The hyperfine ground state of a quantum dot with 98 nuclei

A spin 1/2, S₁, has H = Σ A S₁·I (model values, MHz) with 24 × ⁷¹Ga (I = 3/2, A = 12), 24 × ⁷⁵As (I = 3/2, A = 10) and 50 × ²⁷Al (I = 5/2, A = 5). Bound the lowest energy E₀.

Bounds are rounded outwards (lower ones down, upper ones up), term by term in the sums for δ and for the coupled state. Errors come from the printed bounds.

E₀ is at least the sum of the minima of H's parts, and for spins a ≤ b a dot product lies between −a(b+1) and ab. Nucleus by nucleus, E₀ ≥ −24×12×(1/2)×(3/2 + 1) − 24×10×(1/2)×(3/2 + 1) − 50×5×(1/2)×(5/2 + 1) = −1097.5.

Call the groups' total spins S₂ to S₄. A star of bonds has no sign problem, so by Perron–Frobenius the ground state has each at its largest size, K = 24×3/2 = 36 for S₂, 24×3/2 = 36 for S₃ and 50×5/2 = 125 for S₄. Lieb–Mattis gives its total spin, S = |36 + 36 + 125 − 1/2| = 393/2. The collinear state gives E₀ ≤ −(1/2)×(12×36 + 10×36 + 5×125) = −708.5, and group by group E₀ ≥ −12×(1/2)×(36 + 1) − 10×(1/2)×(36 + 1) − 5×(1/2)×(125 + 1) = −722.

Slice the couplings into nested layers, each with one coupling to a sum of spins S(…):
  2 S₁·S₂ ≥ −2×(1/2)×(36 + 1) = −37
  5 S₁·S(2,3) ≥ −5×(1/2)×(72 + 1) = −182.5
  5 S₁·S(2,3,4) ≥ −5×(1/2)×(197 + 1) = −495
So E₀ ≥ −714.5.

For spin 1/2 and A > 0 the ground state has every group up and the central spin down, mixed with single flip-flops. Its energy is −ΣAK/2 − δ, where the secular equation reads δ = Σ A²K/(2ΣAK + 2δ − A). Here 2ΣAK = 2834 and A²K = 12²×36 = 5184, 10²×36 = 3600, 5²×125 = 3125. The right side falls with δ, so upper and lower bounds alternate, starting from half the largest A:
  δ ≤ 6 gives δ ≥ 5184/2834 + 3600/2836 + 3125/2841 ≥ 1.829 + 1.269 + 1.099 = 4.197
  δ ≥ 4.197 gives δ ≤ 5184/2830.394 + 3600/2832.394 + 3125/2837.394 ≤ 1.832 + 1.272 + 1.102 = 4.206
So E₀ ≥ −(2834/4 + 4.206) = −712.706, and E₀ ≤ −712.697.

From above, couple spins of sizes a and b to c (a ⊗ b → c), step by step. In a coupled state Sᵢ acts as gᵢS(X) (projection theorem), with g = 1 at first. Joining X to Y adds the energy G times the product S(X)·S(Y), where G = Σ A gᵢgⱼ over the bonds between them:
  Align S(2,3,4) to 197: g = 36/197 for spin 36 and 125/197 for spin 125.
  S₁ with S(2,3,4), 1/2 ⊗ 197 → 393/2: product (38808.75 − 0.75 − 39006)/2 = −99, G = 12×(36/197) + 10×(36/197) + 5×(125/197) = 1417/197, energy < −712.09.
So E₀ ≤ −712.09, with S = 393/2.

Diagonalizing 4 states certifies −712.7039 ≤ E₀ ≤ −712.7038 MHz. Measured from the upper end, and relative to the 4.2038 that it gains below the collinear state, the errors are 9154% for nuclei, 221% for groups, 43% for layers, 0.052% for δ's lower bound on E₀ and 15% for the coupled state. At total Sᶻ = 393/2, ⟨Sᶻ⟩ ≈ −0.497 for S₁, 35.999 for S₂, 35.999 for S₃ and 124.999 for S₄.